One electron on the bare nuclei of C₂H₅NO (SMILES C=C(N)O)

The 9 nuclei of C₂H₅NO are fixed by this idealized Z-matrix, in bohr and degrees:
C1
C2 C1 2.5
N3 C2 2.55 C1 126
O4 C2 2.55 C1 120 N3 180
H5 C1 2.05 C2 120 N3 180
H6 C1 2.05 C2 122 N3 0
H7 N3 1.9 C2 112 C1 −10
H8 N3 1.9 C2 111 C1 −135
H9 O4 1.85 C2 104 C1 −155
One nonrelativistic electron in ℝ³ has H = −½Δ − Σ Zᵢ/rᵢ in atomic units. We enclose the deepest levels of this ion, C₂H₅NO³¹⁺.

Bounds are rounded outwards (lower ones down, upper ones up). Percentages come from the printed numbers.

Near a nucleus Z, the other 8 attract by Φ + U₁ + U₂ + …, where the multipole Uₗ has the angular mean square (Mₗrˡ)²/(2l+1), so M₁ is the field. Its 1s level should be near e = −Z²/2 − Φ. Distances are shown rounded, but all sums use them unrounded.
C1: Φ = 6/2.5 + 7/4.50 + 8/4.37 + 2×1/2.05 + 1/4.75 + 1/5.87 + 1/5.74 ≈ 7.316, so e ≈ −25.316. The fields, 0.96 from C2, 0.42 from O4, 0.35 from N3, 0.24 from H5 and 4 more, combine to M₁ = 1.47; M₂ = 0.517 and M₃ = 0.227.
C2: Φ = 6/2.5 + 7/2.55 + 8/2.55 + 1/3.95 + 1/3.99 + 1/3.71 + 1/3.69 + 1/3.49 ≈ 9.614, so e ≈ −27.614. The fields, 1.2 from O4, 1.1 from N3, 0.96 from C1, 0.082 from H9 and 4 more, combine to M₁ = 0.336; M₂ = 0.687 and M₃ = 0.402.
N3: Φ = 6/4.50 + 6/2.55 + 8/4.28 + 1/6.32 + 1/5.10 + 2×1/1.9 + 1/4.17 ≈ 7.204, so e ≈ −31.704. The fields, 0.92 from C2, 0.44 from O4, 0.30 from C1, 0.28 from H7 and 4 more, combine to M₁ = 1.45; M₂ = 0.428 and M₃ = 0.241.
O4: Φ = 6/4.37 + 6/2.55 + 7/4.28 + 1/4.82 + 1/6.26 + 1/5.92 + 1/4.58 + 1/1.85 ≈ 6.656, so e ≈ −38.656. The fields, 0.92 from C2, 0.38 from N3, 0.31 from C1, 0.29 from H9 and 4 more, combine to M₁ = 1.58; M₂ = 0.434 and M₃ = 0.194.

Cutting space into disjoint balls and their exterior, with Neumann conditions, lowers every level. For a nucleus alone in a ball of radius d, the slopes of hydrogen's regular s and p solutions at Zd give floors, in units of Z²: O (d = 1) has its first two levels above −0.501×64 and −0.159×64; N (d = 0.8) has its first two levels above −0.503×49 and −0.181×49; C (d = 0.9) has its first two levels above −0.504×36 and −0.183×36; H (d = 0.5) has no level under −3.056. In C2's ball the others attract by at most Σ Z/(distance − 0.9) ≈ 6/1.6 + 7/1.65 + 8/1.65 + 1/3.05 + 1/3.09 + 1/2.81 + 1/2.79 + 1/2.59, which rounds up to 14.6. The exterior's potential is harmonic, so it is lowest on some ball's surface. For each ball, here are that attraction, the floors under its first two levels, and the floor under the potential on its surface.
ball | others | first | second | surface
C1 | 10.5 | −28.7 | −17.1 | −17.2
C2 | 14.6 | −32.8 | −21.2 | −21.3
N3 | 9.9 | −34.6 | −18.8 | −18.7
O4 | 9.9 | −42.0 | −20.1 | −17.9
H9 (the worst H) | 11.8 | −14.9 | – | −13.8
So at most 4 levels lie under ρ = −21.3, set by C2's surface, and the ground energy is at least −42, against −512 for the united atom.

With that count, Temple's lower bound lies about σ²/(−21.3 − e) under the energy of a trial function with variance σ². A plain 1s has σ² ≈ M₁²/Z² + 9M₂²/2Z⁴ + 45M₃²/Z⁶. The factor 1 + Σ Uₗ(1/(lZ²) + r/((l+1)Z)), over l ≤ L, cancels those multipoles and gains about 9M₁²/4Z⁴ + 15M₂²/2Z⁶ + 525M₃²/8Z⁸.
C1: σ² ≈ 1.47²/36 + 0.517²/288 + 0.227²/1037 ≈ 0.061, and with every remainder bounded it is at most 0.062, costing 0.062/4.02 = 0.015. Polarizing gains 0.0038 + 4.3×10⁻⁵ + 2.0×10⁻⁶, and leaves σ² ≤ 0.0016, 0.00024, 0.00016 for L = 1, 2, 3.
C2: σ² ≈ 0.336²/36 + 0.687²/288 + 0.402²/1037 ≈ 0.0049, and with every remainder bounded it is at most 0.0051, costing 0.0051/6.31 = 0.00081. Polarizing gains 0.00020 + 7.6×10⁻⁵ + 6.3×10⁻⁶, and leaves σ² ≤ 0.0020, 0.00020, 1.7×10⁻⁵ for L = 1, 2, 3.
N3: σ² ≈ 1.45²/49 + 0.428²/534 + 0.241²/2614 ≈ 0.043, and with every remainder bounded it is at most 0.044, costing 0.044/10.4 = 0.0042. Polarizing gains 0.0020 + 1.2×10⁻⁵ + 6.6×10⁻⁷, and leaves σ² ≤ 0.00053, 6.8×10⁻⁵, 3.9×10⁻⁵ for L = 1, 2, 3.
O4: σ² ≈ 1.58²/64 + 0.434²/910 + 0.194²/5825 ≈ 0.039, and with every remainder bounded it is at most 0.040, costing 0.040/17.4 = 0.0023. Polarizing gains 0.0014 + 5.4×10⁻⁶ + 1.5×10⁻⁷, and leaves σ² ≤ 0.00030, 2.5×10⁻⁵, 1.6×10⁻⁵ for L = 1, 2, 3.

Lehmann's method treats the 4 functions together: if (H−λ)(H−ρ) is negative on the span of m of them, m levels lie between λ and ρ. Terms between sites are bounded by Cauchy–Schwarz. This and Ritz's upper bounds take 0.5 s of interval arithmetic. The table has each level's enclosure without polarization, its widths before rounding as L grows, and the best enclosure.
level | near | L=0 | widths at L=1, 2, 3 | best | width/Φ
1 | O4 | [−38.6588, −38.6564] | 2×10⁻⁵, 1×10⁻⁶, 8×10⁻⁷ | [−38.6578374, −38.6578365] | 1×10⁻⁵%
2 | N3 | [−31.7081, −31.7038] | 5×10⁻⁵, 6×10⁻⁶, 3×10⁻⁶ | [−31.705883, −31.705879] | 6×10⁻⁵%
3 | C2 | [−27.61472, −27.61390] | 0.0003, 3×10⁻⁵, 4×10⁻⁶ | [−27.614191, −27.614186] | 5×10⁻⁵%
4 | C1 | [−25.331, −25.315] | 0.0004, 6×10⁻⁵, 4×10⁻⁵ | [−25.31945, −25.31941] | 0.0005%

The C levels spread over at least 2.29, from C2 up to C1. To more digits C1's e is in [−25.3155998, −25.3155997], so level 4 lies between 0.00381 and 0.00386 below it. The balls' −42 was 8.6% too low.